Frustrated array of π junctions at offset charge 1/2 on the kagome lattice: moment bootstrap

On the infinite kagome lattice (corner-sharing triangles), each site has a phase θ and an integer charge n = −i∂/∂θ. A site has 4 neighbours. With ν = n − 1/2 and θ_ij = θ_i − θ_j,
H = ½ Σ ν_i² + 0.2 Σ_⟨ij⟩ cos θ_ij.
Bound the ground-state energy per site, e.

Bounds and proved ranges are rounded outwards (lower ends down, upper ends up). Gaps come from the rounded bounds.

A first lower bound is an uncertainty relation. Let C + iS = −0.2 Σ_j exp i(θ − θ_j) around a site, so that C² + S² ≤ 0.64. For A = ν − i(0.6)S, A†A ≥ 0 reads ν² ≥ 0.6C − 0.36S². A site's energy is at least ½ν² − ½C ≥ 0.18C² − 0.2C − 0.1152, so e ≥ −0.171. Using instead ν² ≥ 1/4 and C ≤ 0.8 gives −0.275.

Trial states give the upper bounds 0.0643 from a mean-field product with ⟨n⟩ = 0.50 and |⟨exp iθ⟩| = 0.60; 0.0590 from a product of clusters of 3 sites.

The bootstrap works with the moments of a large periodic lattice's ground state, which stays a ground state when averaged over the space group, complex conjugation, the global phase and (θ, ν) → (−θ, −ν). Let 1 be a neighbour of site 0, with a prime for another such neighbour, and average over the choices. Products are Weyl-ordered. Then
e = ½⟨ν²⟩ + 0.4⟨cos(θ₀ − θ₁)⟩.
Minimizing this under constraints that the ground state obeys gives a lower bound. For any operators O, the matrix ⟨O†O′⟩ is positive (positivity), and ⟨[H, O]⟩ = 0 (stationarity). As no O can lower the energy, the matrix G(O, O′) = ½⟨O†[H, O′] + O′†[H, O]⟩ is positive too (stability). For example,
⟨[H, ν₀ exp i(θ₀ − θ₁)]⟩ = 0.1 + 0.3⟨cos(θ₁ − θ₁′)⟩ − ⟨ν₀ν₁ cos(θ₀ − θ₁)⟩ + ⟨ν₀² cos(θ₀ − θ₁)⟩ − 0.1⟨cos(2θ₀ − 2θ₁)⟩ − 0.3⟨cos(2θ₀ − θ₁ − θ₁′)⟩ = 0
G(ν, ν) = −0.4⟨cos(θ₀ − θ₁)⟩
G(exp(iθ), exp(iθ)) = 1/2
G(ν exp(iθ), ν exp(iθ)) = 1/8 + (3/2)⟨ν²⟩ − 0.4⟨cos(θ₀ − θ₁)⟩
G(exp(iθ), ν exp(iθ)) = 1/4 + ⟨ν²⟩

The first rung is positivity for the operators 1, ν₀, and ν_j and exp ±iθ_0j for the 4 neighbours j of site 0. Later rungs add stationarity and stability, which grow with the moments in use, and these groups of operators (not counting any that the first rung has):
phases (27 operators): exp iθ within three steps
far (28 operators): ν and exp iθ_ij on bonds with an end within one step
two-step (28 operators): exp iθ_ik for two-step paths ijk that contain site 0
doubles (44 operators): exp 2iθ_ij on bonds at site 0, and exp ±i(θ_ji + θ_jk) for paths ijk that contain site 0
kicks (26 operators): exp iθ_i times 1, ν_i, ν_j or exp iθ_ij on the same bonds
currents (16 operators): ν_i exp ±iθ_ij there
integers: ⟨O†N(N − 1)O′⟩ is positive for phase factors O, as N = n₀ or n₀ + n_j is a whole number
Each dual certificate is checked in interval arithmetic. Its residual is controlled by a priori bounds from ⟨ν²⟩ ≤ 1.1, which holds because e is at most the energy of n = 0.

Each row keeps the earlier constraints. Where there was a choice, the first column shows the gap that each candidate would leave, and the best was taken. Gaps to 0.0590 are relative to the best trial state's gain over the state n = 0, which is 1/8 − 0.0590 = 0.0660.
gap if added | added | moments | largest matrix | e ≥ | gap | seconds (other candidates excluded)
– | first rung | 11 | 14 | −0.0706 | 196% | 0.008
phases 196%, far 191%, two-step 177%, doubles 166%, kicks 156%, currents 157%, integers 128%, stationarity 196%, stability 196% | integers | 54 | 14 | −0.0256 | 128% | 0.03
phases 128%, far 123%, two-step 113%, doubles 99%, kicks 80%, currents 88%, stationarity 128%, stability 128% | kicks | 66 | 26 | 0.0062 | 80% | 0.03
phases 73%, far 77%, two-step 77%, doubles 75%, currents 75%, stationarity 74%, stability 75% | phases | 108 | 48 | 0.0107 | 73% | 0.05
far 73%, two-step 73%, doubles 72%, currents 67%, stationarity 67%, stability 72% | currents | 111 | 48 | 0.0150 | 67% | 0.06
far 62%, two-step 61%, doubles 62%, stationarity 64%, stability 63% | two-step | 242 | 58 | 0.0185 | 61% | 0.09
far 60%, doubles 54%, stationarity 60%, stability 57% | doubles | 385 | 102 | 0.0232 | 54% | 0.3
far 53%, stationarity 52%, stability 51% | stability | 627 | 102 | 0.0254 | 51% | 1
far 49%, stationarity 50% | far | 834 | 126 | 0.0266 | 49% | 2
– | stationarity | 834 | 126 | 0.0274 | 48% | 2
The last rung has 79 stationarity equations. Its gap is 143% without integers, 58% without currents, 52% without doubles, 50% without stability, 50% without far, 49% without stationarity, 49% without two-step, 49% without kicks and still 48% without phases.

Some optimal moments of the first and last rungs follow. They are uncertified, and quantities at an optimum use their unrounded values. Extremizing a moment on the last rung, with the energy held below the best trial state's, proves a range for it. A dash marks a first-rung moment that isn't in e.
moment | first rung | last rung | proved range
⟨ν²⟩ | 0.073 | 0.265 | 0.254 to 0.342
⟨cos(θ₀ − θ₁)⟩ | −0.27 | −0.26 | −0.28 to −0.17
⟨ν₀ν₁⟩ | – | −0.06 | −0.13 to 0.17
⟨cos(2θ₀ − 2θ₁)⟩ | – | −0.05 | −0.09 to 0.11
At the last optimum, G(exp(iθ), ν exp(iθ))² ≤ G(exp(iθ), exp(iθ)) G(ν exp(iθ), ν exp(iθ)) reads 0.515² ≤ 0.500 × 0.627. In all, 0.0274 ≤ e ≤ 0.0590.

With integers, kicks, phases, currents and two-step added, at other Josephson couplings:
factor | e ≥ | trial state's e | ⟨ν²⟩
1/4 | 0.100 | 0.111 | 0.249 to 0.283
1/2 | 0.074 | 0.096 | 0.249 to 0.322
2 | −0.104 | −0.028 | 0.24 to 0.56
4 | −0.37 | −0.25 | 0.24 to 0.81